Bounds on the charge gap of an 11-site piece of the triangular lattice in the Hubbard model

The sites, with one orbital each, lie on a triangular grid:

   1
 2   3   4   5
       6       7   8
         9  10  11

The 15 nearest-neighbour bonds are 1–2–3–4–5, 7–8, 9–10–11, 1–3, 3–6, 4–6, 5–7, 6–9, 7–10, 7–11 and 8–11. The Hamiltonian is H = −t Σ hᵢⱼ + U Σ nᵢ↑nᵢ↓, where hᵢⱼ = Σσ (c†ᵢσ cⱼσ + h.c.) hops along a bond. Here t = 1 and U = 12, so energies are in units of t.

E(N) is the lowest energy of this finite lattice model with N electrons and any spin. We bound Δ = E(12) + E(10) − 2E(11).

Bounds are rounded outwards (lower ones down, upper ones up). Differences and percentages come from the printed numbers.

The one-electron levels are −2.8928, −2.5630, −1.3222, −1.0368, −0.1771, 0.5483, 1, 1.1759, 1.3780, 1.7704 and 2.1194, so 11 free electrons leave an open shell, with one in the orbital at 0.5483. Site by site, the frontier orbital is (0.14, 0.14, −0.22, −0.30, 0.26, 0.13, 0.16, 0.44, 0.45, −0.38, −0.40) at 0.5483.

energy | N = 10 | N = 11 | N = 12 | second difference
free electrons | −15.9838 | −15.4355 | −14.8872 | 0.0000
least interaction energy | 0 | 0 | 12 | 12
best determinant found (upper bounds) | −3.695 | −1.989 | 8.090 | 8.373
Lanczos vector (upper bounds) | −5.453 | −2.717 | 7.145 | 7.126

The Lanczos vectors have spins 0, 1/2 and 0. To prove Δ > 0, lower bounds on E(10) and E(12) must add up to more than 2×(−2.717) = −5.434. For each N we minimize ⟨H⟩ over moments for which ⟨A†B⟩ is a positive semidefinite matrix and ⟨A†(Σnᵢ − N)⟩ = 0, averaging over the symmetry (1↔2), and verify the dual solution in interval arithmetic. For N = 11 every multiplet has a member with total Sᶻ = ½, so that is fixed too. Rung 0 draws A and B from 1, cᵢσ, nᵢ, nᵢ↑nᵢ↓, cᵢ↑cᵢ↓ and the spins Sᵢ, and each later rung adds a family, all together with adjoints, spin-rotated images and i ↔ j.

rung | added | most moments | seconds | E(10) ≥ | E(11) ≥ | E(12) ≥ | Δ ≥ | Δ ≤
0 | – | 625 | 0.3 | −15.893 | −14.978 | −2.641 | −13.100 | 31.648
1 | nᵢ↓cᵢ↑ on the 11 sites | 899 | 0.6 | −7.202 | −4.293 | 4.436 | 2.668 | 10.278
2 | Sᶻᵢcⱼ↑ + S⁻ᵢcⱼ↓ on the 15 bonds | 2445 | 7.6 | −6.173 | −3.162 | 6.023 | 5.284 | 8.016
3 | Sᵢ×Sⱼ on the 15 bonds | 2700 | 7.0 | −6.141 | −3.065 | 6.029 | 5.322 | 7.822

Rung 1 is the first to prove Δ > 0. By the last, 11 electrons are favoured over both 10 and 12 for every chemical potential between −2.717 + 6.141 = 3.424 and 6.029 + 2.717 = 8.746. Rung 2 shows that the determinants' 8.373 is too high. The last brackets on the three energies are 0.688, 0.348 and 1.116 wide, which makes that on Δ 2.500 wide, or 35% of the trial states' |Δ|.

Rung 3 gives these bounds when it is told less about the sector.

rung 3 with | E(10) ≥ | E(11) ≥ | E(12) ≥ | Δ ≥ | Δ ≤
no condition on Sᶻ | −6.141 | −3.092 | 6.029 | 5.322 | 7.876
only ⟨Σnᵢ⟩ = N | −6.141 | −3.092 | 6.029 | 5.322 | 7.876

These are some of the last rung's uncertified moments, with the symmetry-averaged trial states' in brackets.

moment | N = 10 | N = 11 | N = 12
⟨n₁⟩ | 0.936 (0.892) | 1.000 (0.997) | 1.061 (1.094)
⟨n₃⟩ | 0.828 (0.747) | 1.000 (1.006) | 1.109 (1.173)
⟨n₄⟩ | 0.883 (0.842) | 1.000 (1.000) | 1.110 (1.153)
⟨n₅⟩ | 0.927 (0.954) | 1.001 (1.001) | 1.081 (1.057)
⟨n₆⟩ | 0.890 (0.852) | 1.000 (1.000) | 1.109 (1.162)
⟨n₇⟩ | 0.876 (0.942) | 1.002 (1.005) | 1.123 (1.070)
⟨n₈⟩ | 0.953 (0.978) | 0.998 (0.995) | 1.067 (1.021)
Σ⟨nᵢ↑nᵢ↓⟩ | 0.211 (0.208) | 0.250 (0.214) | 1.168 (1.167)

Around other electron numbers, rung 2 gives:

N | E(N) ≥ | E(N) ≤ | Δ ≥ | trial Δ | Δ ≤
7 | −10.351 | −9.761 | – | – | –
8 | −9.619 | −8.934 | −0.736 | 0.480 | 1.850
9 | −8.253 | −7.627 | −0.538 | 0.867 | 2.119
10 | −6.173 | −5.453 | −0.509 | 0.562 | 2.002
11 | −3.162 | −2.717 | 5.284 | 7.126 | 8.016
12 | 6.023 | 7.145 | −1.074 | 0.221 | 2.465
13 | 16.378 | 17.228 | −1.031 | 1.003 | 2.703
14 | 27.402 | 28.314 | −1.244 | 0.365 | 2.189
15 | 39.006 | 39.765 | – | – | –